From D towards DQG, one inequality at a time: silole (C₄H₆Si) with Si–H3 at 2.1 Å, (8e, 8o)

The model geometry is C2v, with these bond lengths in Å: C1–C2, C3–C4 1.34; C1–C4 1.46; Si–C2, Si–C3 1.89; C1–H1, C4–H6 1.08; C2–H2, C3–H5 1.08; Si–H3, Si–H4 1.46. Angles: C3–Si–C2 89°, H3–Si–C2 113°, H2–C2–Si 128°, H1–C1–C2 124°. Dihedrals: C3–Si–C2–C1 0°, H3–Si–C2–C1 about 115°, H2–C2–Si–C3 180°, H1–C1–C2–Si 180°. From there Si–H3 is set to 2.1 Å, the pieces moving rigidly. H is the Coulomb Hamiltonian of 8 electrons in the 8 natural orbitals of a ¹A′ CASSCF/6-31G solution, with 18 inner orbitals (12 a′, 6 a″) kept full. This finite model is defined by its integrals in double precision, and its lower bounds say nothing about the continuum.

Orbitals (Cs labels; main atomic weights):
1 (a′): σ(Si–C); C2/C3 2p 41%, Si 3s 22%, Si 3p 20%
2 (a″): σ(Si–C); C2/C3 2p 48%, Si 3p 35%
3 (a″): π(C1–C2, C3–C4); C2/C3 2p 69%, C1/C4 2p 30%
4 (a′): σ(Si–H3); H3 1s 54%, Si 3p 36%
5 (a′): σ*(Si–H3); H3 1s 43%, Si 3p 28%
6 (a′): π*(C1–C2, C3–C4); C2/C3 2p 62%, C1/C4 2p 25%
7 (a′): σ*(Si–C); Si 3p 34%, C2/C3 2p 24%, Si 3s 20%
8 (a″): σ*(Si–C); Si 3p 59%, C2/C3 2p 23%

The determinant Φ with occupations |22220000⟩ lies at −443.6697 hartree. E is H's lowest singlet eigenvalue, in millihartree (mEh) from there, and −E will be called the correlation energy. Starting from the D lower bound, how much does each short violated inequality of type Q or G buy?

Energy bounds are rounded outwards (lower ones down, upper ones up). The gaps and percentages that follow come from the printed numbers.

⟨H⟩ is linear in the one- and two-electron density matrices (the moments), so its minimum under conditions that every state obeys is a lower bound, here certified in interval arithmetic. The minimizing moments are called the optimum. With annihilators a, occupations n = a†a and their total N, ⟨B†B⟩ ≥ 0 for any linear combination B of monomials aa (D), a†a† (Q) or a†a (G). The moments are spin-invariant, and obey the sum rules ⟨X(N − 8)⟩ = ⟨XS_z⟩ = 0 for X = 1 or a†a.

Full CI (900 ¹A′ functions) gives a state Ψ with the leading weights |22220000⟩ 0.905, |22202000⟩ 0.040, |22020200⟩ 0.016, |11220011⟩ 0.0055, |21120110⟩ 0.0054, |22021100⟩ 0.0040 and occupations 1.981, 1.970, 1.945, 1.907, 0.096, 0.053, 0.024, 0.022. Ψ proves E ≤ −84.57 and is numerically exact, so a lower bound's gap to that is its own slack. D gives E ≥ −3240.0, a gap of 3731% of the correlation energy, and DQG gives E ≥ −93.07 (10%, in 0.3 s). Each step below finds a few monomials that expose a violation in the last optimum, imposes the condition on all their combinations (a small block of its matrix), and minimizes again. Progress is given as a share of the way from D to DQG. Moments are uncertified, and those of the D optimum include the occupations 3.545, 3.732, 0.010, 0.021, 0.021, 0.017, 0.396, 0.258.

Step 1. The optimum violates G on orbitals 1, 2 [σ(Si–C)]. Take B₁ = a†₁↑a₂↓ and B₂ = a†₂↑a₁↓.
rounded mean of | Ψ | D
B₁†B₁ = (1−n₁↑)n₂↓ = n₂↓ − n₁↑n₂↓ | 0.005 | −0.605
B₂†B₂ = n₁↓(1−n₂↑) = n₁↓ − n₁↓n₂↑ | 0.011 | −0.698
B₁†B₂ = a†₂↓a₁↑a†₂↑a₁↓ = −a†₂↑a†₂↓a₁↓a₁↑ | −0.004 | 4.117
The last column's −0.698 for B₂ is already impossible, and the cross term makes it worse. For B = B₁ − B₂, ⟨B†B⟩ = −0.605 − 0.698 − 2×4.117 = −9.537, against 0.024 in Ψ. Then E ≥ −2340.0, up by 900.0, and 29% of the way.

Step 2. The optimum violates G on orbitals 1 [σ(Si–C)] and 4 [σ(Si–H3)]. For B = a†₁↑a₄↓, B†B = (1−n₁↑)n₄↓ = n₄↓ − n₁↑n₄↓ has the mean 0.008 in Ψ, but −2.477 in that optimum. Then E ≥ −2155.6, up by 184.4, and 34% of the way.

Step 3. The optimum violates G on orbitals 2 [σ(Si–C)] and 4 [σ(Si–H3)]. For B = a†₂↑a₄↓, B†B = (1−n₂↑)n₄↓ = n₄↓ − n₂↑n₄↓ has the mean 0.014 in Ψ, but −1.835 in that optimum. Then E ≥ −2044.0, up by 111.6, and 38% of the way.

Step 4. The optimum violates G on orbital 2 [σ(Si–C)]. For B = a†₂↑a₂↓, B†B = (1−n₂↑)n₂↓ = n₂↓ − n₂↑n₂↓ has the mean 0.008 in Ψ, but −0.756 in that optimum. Then E ≥ −2014.8, up by 29.2, and 39% of the way.

Step 5. The optimum violates G on orbitals 1, 2 [σ(Si–C)], 3 [π(C1–C2, C3–C4)] and 4 [σ(Si–H3)]. Take B₁ = a†₃↑a₁↑ and B₂ = a†₂↑a₄↑.
rounded mean of | Ψ | after step 4
B₁†B₁ = n₁↑(1−n₃↑) = n₁↑ − n₁↑n₃↑ | 0.027 | 0.177
B₂†B₂ = (1−n₂↑)n₄↑ = n₄↑ − n₂↑n₄↑ | 0.014 | 0.140
B₁†B₂ = a†₁↑a₃↑a†₂↑a₄↑ = a†₁↑a†₂↑a₄↑a₃↑ | 0.000 | 1.066
In the last column the cross term's size exceeds the Cauchy–Schwarz limit √(0.177×0.140) = 0.157. For B = B₁ − B₂, ⟨B†B⟩ = 0.177 + 0.140 − 2×1.066 = −1.815, against 0.041 in Ψ. Then E ≥ −2004.4, up by 10.4, and 39% of the way.

Step 6. The optimum violates Q on orbitals 1, 2 [σ(Si–C)]. Take B₁ = a†₁↑a†₂↓ and B₂ = a†₁↓a†₂↑.
rounded mean of | Ψ | after step 5
B₁†B₁ = (1−n₁↑)(1−n₂↓) = 1 − n₁↑ − n₂↓ + n₁↑n₂↓ | 0.004 | −0.329
B₂†B₂ = (1−n₁↓)(1−n₂↑) = 1 − n₁↓ − n₂↑ + n₁↓n₂↑ | 0.004 | −0.329
B₁†B₂ = a₂↓a₁↑a†₁↓a†₂↑ = a†₁↓a†₂↑a₂↓a₁↑ | −0.004 | 0.768
The last column's −0.329 for B₁ is already impossible, and the cross term makes it worse. For B = B₁ − B₂, ⟨B†B⟩ = −0.329 − 0.329 − 2×0.768 = −2.194, against 0.016 in Ψ. Then E ≥ −1826.6, up by 177.8, and 45% of the way.

Step 7. The optimum violates Q on orbital 4 [σ(Si–H3)]. For B = a†₄↑a†₄↓, B†B = (1−n₄↑)(1−n₄↓) = 1 − n₄↑ − n₄↓ + n₄↑n₄↓ has the mean 0.045 in Ψ, but −1.605 in that optimum. Then E ≥ −1708.7, up by 117.9, and 49% of the way.

Step 8. The optimum violates Q on orbital 1 [σ(Si–C)]. For B = a†₁↑a†₁↓, B†B = (1−n₁↑)(1−n₁↓) = 1 − n₁↑ − n₁↓ + n₁↑n₁↓ has the mean 0.003 in Ψ, but −0.938 in that optimum. Then E ≥ −1629.6, up by 79.1, and 51% of the way.

Step 9. The optimum violates G on orbitals 1, 2 [σ(Si–C)], 3 [π(C1–C2, C3–C4)] and 4 [σ(Si–H3)]. Take B₁ = a†₁↑a₂↑ and B₂ = a†₄↑a₃↑.
rounded mean of | Ψ | after step 8
B₁†B₁ = (1−n₁↑)n₂↑ = n₂↑ − n₁↑n₂↑ | 0.009 | 0.000
B₂†B₂ = n₃↑(1−n₄↑) = n₃↑ − n₃↑n₄↑ | 0.045 | −0.112
B₁†B₂ = a†₂↑a₁↑a†₄↑a₃↑ = a†₂↑a†₄↑a₃↑a₁↑ | 0.000 | −0.703
The last column's −0.112 for B₂ is already impossible, and the cross term makes it worse. For B = B₁ + B₂, ⟨B†B⟩ = 0.000 − 0.112 − 2×0.703 = −1.518, against 0.054 in Ψ. Then E ≥ −1600.9, up by 28.7, and 52% of the way.

Step 10. The optimum violates Q on orbital 2 [σ(Si–C)]. For B = a†₂↑a†₂↓, B†B = (1−n₂↑)(1−n₂↓) = 1 − n₂↑ − n₂↓ + n₂↑n₂↓ has the mean 0.007 in Ψ, but −0.447 in that optimum. Then E ≥ −1593.3, up by 7.6, and 52% of the way.

Some later steps, taken in the same way:
step | type | the block's lowest eigenvalue | E ≥ | of the way | gap over −E
15 | Q | −0.57 | −1411.7 | 58% | 1569%
20 | Q | −0.50 | −1310.3 | 61% | 1449%
30 | Q | −0.27 | −1185.1 | 65% | 1301%
40 | Q | −0.25 | −1099.9 | 68% | 1201%

At step 10, withdrawing the block of step 1, 2, 3, 4, 5, 6, 7, 8, 9 or 10 would cost 288.7, 9.5, under 0.1, under 0.1, 14.5, 346.8, 94.6, 77.3, 27.5 or 7.6 mEh. After step 40, the whole matrices still have an eigenvalue of −1.1 in Q and −3.0 in G.